Zero-range trimers of one atom each of ⁴¹K, ⁴⁰K and ⁷Li

One atom each of ⁴¹K, ⁴⁰K and ⁷Li are at rest in the continuum, with orbital angular momentum L = 0. Units are such that ħ²/2m = 7/41, 7/40 and 1. The ⁴¹K–⁷Li and ⁴⁰K–⁷Li pairs alone have zero-range s-wave forces, which act only while the third particle's wave number q is below Λ = 1. The scattering length is a₁ = −20, −200, −3000, ∞, 1000, 200 or 40 for the first, with a₂ = 200. Enclose the trimers' energies E = −B.

Bounds and ranges are rounded outwards (lower ends down, upper ends up), with λ and each entry of Schur's maximum rounded up. Percentage excesses come from the printed bounds.

Counting levels. Below the dimer threshold, the number of levels under −B equals the number of eigenvalues above 1 of the Skorniakov–Ter-Martirosian kernel K(q, q′) on 0 < q < Λ (Birman–Schwinger). With k = ħ²/2m, a pair ij and its spectator l have kinetic energy κp² + νq², where κ = kᵢ + kⱼ and ν = kₗ + kᵢkⱼ/κ, and d(q) is the pair's inverse scattering amplitude. Passing a particle k from a pair κ to a pair κ′ contributes w/(π sin φ) times the Legendre function Q₀(z) = artanh(1/z), where sin φ = k/√(κκ′) and w counts the exchanges:
⁴¹K–⁷Li has κ = 48/41 and ν ≈ 0.3208, so d₁(q) = √(0.2740q² + (41/48)B) − 1/a₁;
⁴⁰K–⁷Li has κ = 47/40 and ν ≈ 0.3197, so d₂(q) = √(0.2721q² + (40/47)B) − 1/a₂;
w = 1 and sin φ ≈ 0.8526 give K₁₂ ≈ 0.3733 Q₀[((47/40)q² + (48/41)q′² + B)/(2qq′)]/√(d₁(q) d₂(q′)).
K is symmetric, and its other blocks vanish. These decimals are rounded, and everything is calculated from the unrounded κ, ν and sin φ.

Scale invariance. At B = 1/a = 0 and without the cut-off, each block multiplies q^(is − 1/2) by 2w sinh(φs)/[s sin 2φ cosh(πs/2)], with q measured in units of √κ. At s = 0 these form the matrix [0, 2.2916; 2.2916, 0], whose top eigenvalue is at most λ = 2.292. It falls to 1 at s₀ ∈ [1.06918, 1.06919], so when every a is infinite there is an Efimov tower, with energy ratios tending to exp(2π/s₀) ≈ 356.6. Since Q₀ is positive and falls as B grows, Schur's test rules out levels below −B if d(q) ≥ λq√(ν/κ) for all q < Λ. Take a₁ = 200, where the threshold is at B ≈ 2.938×10⁻⁵. The worst q is Λ, so B ≤ max of κ(λΛ√(ν/κ) + 1/a)² − νΛ², that is of 1.38 and 1.38.

Sharper tests. A trace of K² or K⁴ below 1 also excludes levels. For two-sided bounds, K is interpolated at n Gauss points on each of about 7 panels (more at shallower depths). Analyticity bounds the error in the Hilbert–Schmidt norm by a δ ∝ 3⁻ⁿ, and no eigenvalue moves by more. For the lowest level:
test | B ≥ | B ≤ | its excess over the best lower bound | time
Schur's test | – | 1.38 | 7106% | <0.01 s
tr K² < 1 | – | 0.0649 | 239% | 0.07 s
tr K⁴ < 1 | – | 0.0370 | 93% | 0.07 s
n = 7, δ ≈ 0.15 | 0.0030 | 0.043 | 125% | 0.2 s
n = 10, δ ≈ 0.0056 | 0.0185 | 0.0198 | 3.4% | 0.1 s
n = 14, δ ≈ 6.9×10⁻⁵ | 0.019143 | 0.019159 | 0.041% | 0.1 s
n = 19, δ ≈ 2.8×10⁻⁷ | 0.01915124 | 0.01915135 | 0.00057% | 0.2 s
At that level K's largest eigenvalues in size are about 1.000, −1.000, 0.258, −0.258 and 0.078; all but the 1 are slack in the traces. As the depth below threshold shrinks, the three highest eigenvalues rise (uncertified; the trace runs over all, unrounded):
depth | first | second | third | tr K²
2 | 0.0572 | 0.00086 | 1.9×10⁻⁵ | 0.006550
0.2 | 0.4087 | 0.0443 | 0.00655 | 0.3381
0.02 | 0.9895 | 0.2526 | 0.0755 | 2.099
0.002 | 1.449 | 0.5723 | 0.2324 | 4.990
0.0002 | 1.807 | 0.9355 | 0.4564 | 8.854
2×10⁻⁶ | 3.105 | 1.697 | 0.9866 | 27.97
2×10⁻⁸ | 4.255 | 1.888 | 1.145 | 47.29

The spectrum, with n = 19 (14 for the last column) and up to five levels. Depths are measured from the threshold.
a₁ | threshold B | depths of the levels | any other is shallower than
−20 | 2.938×10⁻⁵ | [0.01121, 0.01122] | 3×10⁻⁹
−200 | 2.938×10⁻⁵ | [0.01749, 0.01750]; [3.923×10⁻⁵, 3.924×10⁻⁵] | 3×10⁻⁹
−3000 | 2.938×10⁻⁵ | [0.01824, 0.01825]; [7.435×10⁻⁵, 7.436×10⁻⁵] | 3×10⁻⁹
∞ | 2.938×10⁻⁵ | [0.01829, 0.01830]; [7.750×10⁻⁵, 7.751×10⁻⁵] | 3×10⁻⁹
1000 | 2.938×10⁻⁵ | [0.01845, 0.01847]; [8.754×10⁻⁵, 8.755×10⁻⁵] | 3×10⁻⁹
200 | 2.938×10⁻⁵ | [0.01912, 0.01913]; [0.0001373, 0.0001374]; [1.680×10⁻⁶, 1.681×10⁻⁶] | 3×10⁻⁹
40 | 0.0007317 | [0.02195, 0.02196]; [4.147×10⁻⁵, 4.149×10⁻⁵] | 7×10⁻⁸